Ground-state conditions on ⟨Z⟩ for the spin-1/2 XXZ model in a field on a bond-depleted simple cubic lattice, J = (1, 0.8, 0.5), Δ = 1.5, h = 3.5

Spins 1/2 with Pauli matrices X, Y, Z sit on an infinite simple cubic lattice with 1/3 of its bonds removed. Its 3D cell has four sites (A, B1, B2, C), and B1(0,−1,−1) is B1 shifted by (0,−1,−1) cells. Each cell's eight bonds form three symmetry classes:
class 1, J₁ = 1: A–B1, A–B1(0,−1,−1), A–B2, A–B2(−1,−1,0) (making sheets)
class 2, J₂ = 0.8: B1–B2(−1,0,0), B1–B2(0,0,1) (making chains)
class 3, J₃ = 0.5: A–C, A–C(−1,0,−1) (making chains)
H = Σ J (XᵢXⱼ + YᵢYⱼ + Δ ZᵢZⱼ) − h Σ Zᵢ counts each bond once, with Δ = 1.5 and h = 3.5. Bound m(B), the mean of ⟨Z⟩ over the B sites, from both sides, for every periodic state that has the least energy per site, e.

Bounds and ranges are rounded outwards (lower ends down, upper ends up). Widths and percentages come from the printed numbers.

Let t₁, t₂, t₃ be the means of ⟨XX + YY⟩ over each class, z₁, z₂, z₃ those of ⟨ZZ⟩ over each class and m(A), m(B), m(C) those of ⟨Z⟩ over each letter's sites. Then e = t₁ + 0.4 t₂ + 0.25 t₃ + 1.5 z₁ + 0.6 z₂ + 0.375 z₃ − 0.875 m(A) − 1.75 m(B) − 0.875 m(C). Averaged over spin rotations about z, a bond has ⟨XX⟩ = ⟨YY⟩ = t/2. A ground state is stationary, ⟨[H, O]⟩ = 0 for any local O. It is also stable, ⟨P†[H, P]⟩ ≥ 0, as no local operator P can lower its energy (Bratteli–Kishimoto–Robinson). Both conditions are linear in the state, so they survive averaging over symmetries.

Call B1 site 0 and its neighbours A, A(0,1,1), B2(−1,0,0), B2(0,0,1) sites 1 to 4. Then
  [H, X₀]/2i = −3.5 Y₀ + 1.5 Y₀Z₁ + 1.5 Y₀Z₂ + 1.2 Y₀Z₃ + 1.2 Y₀Z₄ − Z₀Y₁ − Z₀Y₂ − 0.8 Z₀Y₃ − 0.8 Z₀Y₄
  [H, Y₀]/2i = 3.5 X₀ − 1.5 X₀Z₁ − 1.5 X₀Z₂ − 1.2 X₀Z₃ − 1.2 X₀Z₄ + Z₀X₁ + Z₀X₂ + 0.8 Z₀X₃ + 0.8 Z₀X₄
For P = aX₀ + ibY₀, stability reads a²(3.5 m(B) − 3z₁ − 2.4 z₂ − t₁ − 0.8 t₂) + 2ab(−3.5 + 3m(A) + 2.4 m(B)) + b²(3.5 m(B) − 3z₁ − 2.4 z₂ − t₁ − 0.8 t₂) ≥ 0 for all real a and b. In particular a = ±b gives 11.8 m(B) − 6z₁ − 4.8 z₂ − 2t₁ − 1.6 t₂ − 7 + 6m(A) ≥ 0 and 2.2 m(B) − 6z₁ − 4.8 z₂ − 2t₁ − 1.6 t₂ + 7 − 6m(A) ≥ 0.
Stationarity of Y₀X₁, with equivalent strings merged and B1(0,−1,−1) as site 5, B2 as site 6 and C as site 8, is
  m(B) − m(A) − 1.5 ⟨X₀X₁Z₂⟩ − 2.4 ⟨X₀X₁Z₃⟩ + 1.5 ⟨Y₀Y₁Z₅⟩ + 3⟨Y₀Y₁Z₆⟩ + 1.5 ⟨Y₀Y₁Z₈⟩ − ⟨Y₀Z₁Y₅⟩ − 2⟨Y₀Z₁Y₆⟩ − ⟨Y₀Z₁Y₈⟩ + ⟨Z₀X₁X₂⟩ + 1.6 ⟨Z₀X₁X₃⟩ = 0.

Any state bounds e from above. These repeat a unit along the given cell vectors, perhaps with commuting or disjoint gates on top, so that interval arithmetic can evaluate them on the infinite lattice.
optimized unit | repeated by | e ≤
four unentangled spins | (1,0,0) (0,1,0) (0,0,1) | −3.025 + 10⁻⁶
four spins with 8 commuting gates exp(−iθSᶻSᶻ), one a bond, in local axes | (1,0,0) (0,1,0) (0,0,1) | −3.3716
one 16-site cluster | (1,2,1) (1,0,1) (1,0,−1) | −3.2707
one 16-site cluster joined by four 4-site gates | (1,1,2) (1,1,0) (1,−1,0) | −3.3993

The matrix ⟨P†Q⟩ over any list of operators is positive semidefinite in every state. A ground state averaged over symmetries keeps its energy, so entries can be equated under translations and 16 point operations, and many vanish or coincide by spin symmetries and time reversal. Optimizing over the remaining entries, or moments, is a semidefinite program, whose dual certificate is verified in interval arithmetic. Lists are centred on A, B1 and C, with 1 included, and reach is the sum of an operator's sites' distances from the centre, in bonds. This positivity uses X, Y, Z to reach 2 (63+63+39); H's own bond strings to reach 1 (18+12+6); other Pauli strings on bonds to reach 1 (36+24+12); products of spins two steps apart to reach 2 (261+198+99). Stability uses X, Y, Z to reach 1 (21+15+9); bond strings to reach 1 (54+36+18). The equations come from those short products O of two listed operators whose commutator needs no new moment. Each row minimizes and maximizes m(B), and also e where no trial energy is assumed.
row | constraints | moments | equations | m(B) | width, of the possible 2 | e | seconds for m(B)
1 | positivity, and e at most the unentangled state's | 911 | 0 | −0.197 to 1.000 | 60% | ≥ −3.5761 | 3
2 | positivity, and e at most the best trial state's | 911 | 0 | −0.003 to 0.935 | 47% | ≥ −3.5761 | 4
3 | positivity and stationarity, with no trial state | 911 | 16 | −1.000 to 1.000 | 100% | −3.5697 to 5.9751 | 3
4 | row 3, and stability for P on one site | 911 | 16 | −0.334 to 0.932 | 63% | −3.5697 to −1.3911 | 4
5 | row 3, and stability for sums of one-site operators | 911 | 16 | −0.310 to 0.917 | 61% | −3.5697 to −1.4259 | 5
6 | row 5, with bond strings in those sums | 911 | 16 | −0.251 to 0.904 | 58% | −3.5576 to −1.9129 | 5
7 | row 6 without stationarity | 911 | 0 | −0.259 to 0.905 | 58% | −3.5614 to −1.9073 | 6
8 | row 6, and e at most the best trial state's | 911 | 16 | 0.025 to 0.900 | 44% | ≥ −3.5576 | 6
9 | row 8 with longer lists | 1720 | 99 | 0.044 to 0.898 | 43% | ≥ −3.5387 | 17

Row 9 takes three-spin products to reach 2 (405+162+27) for positivity and X, Y, Z to reach 2 (63+63+39) for stability. The trial energy alone (row 2) leaves a window of 0.938, stability and stationarity alone (row 6) leave 1.155, and together (row 8) they leave 0.875. With no wavefunction at all, the conditions prove e ≤ −1.9129, which is weaker than even the unentangled state.

The rows' certificates aren't printed. Row 9 gives the best lower bound on e, and a trial state the best upper one. So −3.5387 ≤ e ≤ −3.3993, which is 0.3743 to 0.5137 below the unentangled state's −3.025. Diagonalizing 16 sites with periods (1,2,0) (1,1,2) (1,0,0) gives an uncertified −3.3736, which the upper bound rules out for the infinite lattice.
The result is 0.044 ≤ m(B) ≤ 0.898, from row 9. The unentangled state has 1.000, which is ruled out, and the best trial state has 0.894. Row 8 also bounds other symmetry-averaged means:
mean | proved range
t₁ | −1.039 to −0.420
t₂ | −1.008 to 0.084
t₃ | −0.504 to −0.075
XX on A–B1(1,0,0) (2 steps apart) | −0.092 to 0.382
XX on A–A(1,1,0) (2 steps apart) | −0.141 to 0.479
XX on A–A(1,0,0) (3 steps apart) | −0.565 to 0.378

At other fields, row 6 needs no trial state to give:
h | m(B) | e | width of e's range, relative to its lower end
0.5 | −0.716 to 0.902 | −2.8315 to −0.7960 | 72%
1.5 | −0.506 to 0.904 | −2.9254 to −0.9676 | 67%
2.5 | −0.371 to 0.904 | −3.2006 to −1.3871 | 57%
4.5 | −0.126 to 0.904 | −4.0067 to −2.5468 | 36%
5.5 | −0.017 to 0.904 | −4.5039 to −3.2558 | 28%
7.5 | 0.606 to 0.919 | −5.6176 to −5.1180 | 8.9%